A stack of five layers of electrons

Fermions with the Coulomb interaction fill parallel planes, each with density 1/(πr_s²) and a neutralizing background in that plane, with no tunnelling. In Hartree units, we bound the ground-state energy per particle, ε, for d = 6, 20 and 50.

Layer | Height z | Charge | r_s | Flavours | Principal masses
1 | 0 | −1 | 30 | 2 | 1
2 | d | −1 | 15 | 6 | 0.5, 4.5
3 | 2d | −1 | 20 | 2 | 1
4 | 3d | −1 | 20 | 2 | 5
5 | 5d | −1 | 30 | 1 | 5, 25

Bounds on ε are rounded outwards (lower ones down, upper ones up). Gaps and the trial's gain come from the printed numbers.

A layer with ν flavours has kinetic energy at least t = 1/(ν m r_s²), and its Fermi sea has the exchange energy −8/(3π√ν r_s), with m the masses' geometric mean and exchange reduced by the ellipse. From above, each layer is independently a sea, a polarized sea or a crystal (a polarized determinant of Gaussians on a triangular lattice). Let x be its share of the particles.

Layer | Share x | t | Exchange | Best state | Kinetic | Potential
1 | 4/42 | 0.000556 | −0.0200 | crystal | 0.00308 | −0.03426
2 | 16/42 | 0.000494 | −0.0215 | crystal | 0.00855 | −0.06495
3 | 9/42 | 0.001250 | −0.0300 | crystal | 0.00592 | −0.05065
4 | 9/42 | 0.000250 | −0.0300 | crystal | 0.00225 | −0.05298
5 | 4/42 | 0.0000994 | −0.0272 | crystal | 0.000961 | −0.03592
So Σxt = 0.000572 and ε ≤ −0.0482.

From below (Onsager, Lieb–Narnhofer), smear each charge of layer i, and its background, over a ball of radius Rᵢ, and let zᵢⱼ be the layers' distances. By Newton's theorem that can only lower repulsion. The smeared energy is positive, once the self-energies 3x/(5R) are added. A sheet's potential is −2πn|z|, so unsmearing the backgrounds costs xᵢ⟨|zᵢⱼ + h − h′| − zᵢⱼ⟩/r_s,j² for each ordered pair of layers, h and h′ being heights in their balls. Within a layer that's 18xR/(35r_s²). For hollow shells 3/5 and 18/35 become 1/2 and 2/3.

d = 6 | 1 | 2 | 3 | 4 | 5
R | 14 | 12.1 | 12 | 13.3 | 19.1
R/r_s | 0.47 | 0.81 | 0.60 | 0.67 | 0.64
self-energy | 0.004082 | 0.018890 | 0.010714 | 0.009667 | 0.002992
own background | 0.000762 | 0.010536 | 0.003306 | 0.003664 | 0.001039
The overlap 2–3 (12.1 + 12 > 6) costs 0.003640, 3–4 (12 + 13.3 > 6) costs 0.002305, 1–2 (14 + 12.1 > 6) costs 0.001962, 2–4 (12.1 + 13.3 > 12) costs 0.000803 and 4–5 (13.3 + 19.1 > 12) costs 0.000592. The remaining overlaps 1–3, 1–4, 1–5, 2–5 and 3–5 together cost 0.000359. So ε ≥ 0.000572 − 0.046345 − 0.019307 − 0.009661, which certifies −0.0748.

d = 20 | 1 | 2 | 3 | 4 | 5
R | 22.5 | 15.2 | 17.8 | 19.4 | 31.7
R/r_s | 0.75 | 1.0 | 0.89 | 0.97 | 1.1
self-energy | 0.002540 | 0.015038 | 0.007223 | 0.006627 | 0.001803
own background | 0.001224 | 0.013235 | 0.004904 | 0.005345 | 0.001725
The overlap 3–4 (17.8 + 19.4 > 20) costs 0.000361, 1–2 (22.5 + 15.2 > 20) costs 0.000328, 2–3 (15.2 + 17.8 > 20) costs 0.000272 and 4–5 (19.4 + 31.7 > 40) costs 0.000007. The remaining overlap 1–3 costs less than 0.000001. So ε ≥ 0.000572 − 0.033231 − 0.026433 − 0.000969, which certifies −0.0601.

d = 50 | 1 | 2 | 3 | 4 | 5
R | 32.4 | 16.2 | 21.6 | 21.6 | 32.4
R/r_s | 1.1 | 1.1 | 1.1 | 1.1 | 1.1
self-energy | 0.001764 | 0.014109 | 0.005952 | 0.005952 | 0.001764
own background | 0.001763 | 0.014106 | 0.005951 | 0.005951 | 0.001763
No two layers' balls overlap. So ε ≥ 0.000572 − 0.029541 − 0.029534, which certifies −0.0586.

ε ≥ | d = 6 | d = 20 | d = 50
equal shells | −0.0792 (R = 10.3) | −0.0638 (R = 14.1) | −0.0625 (R = 15.9)
unequal shells | −0.0783 | −0.0625 | −0.0609
unequal balls | −0.0748 | −0.0601 | −0.0586
best gap/0.0488, the trial's gain over Σxt | 55% | 24% | 21%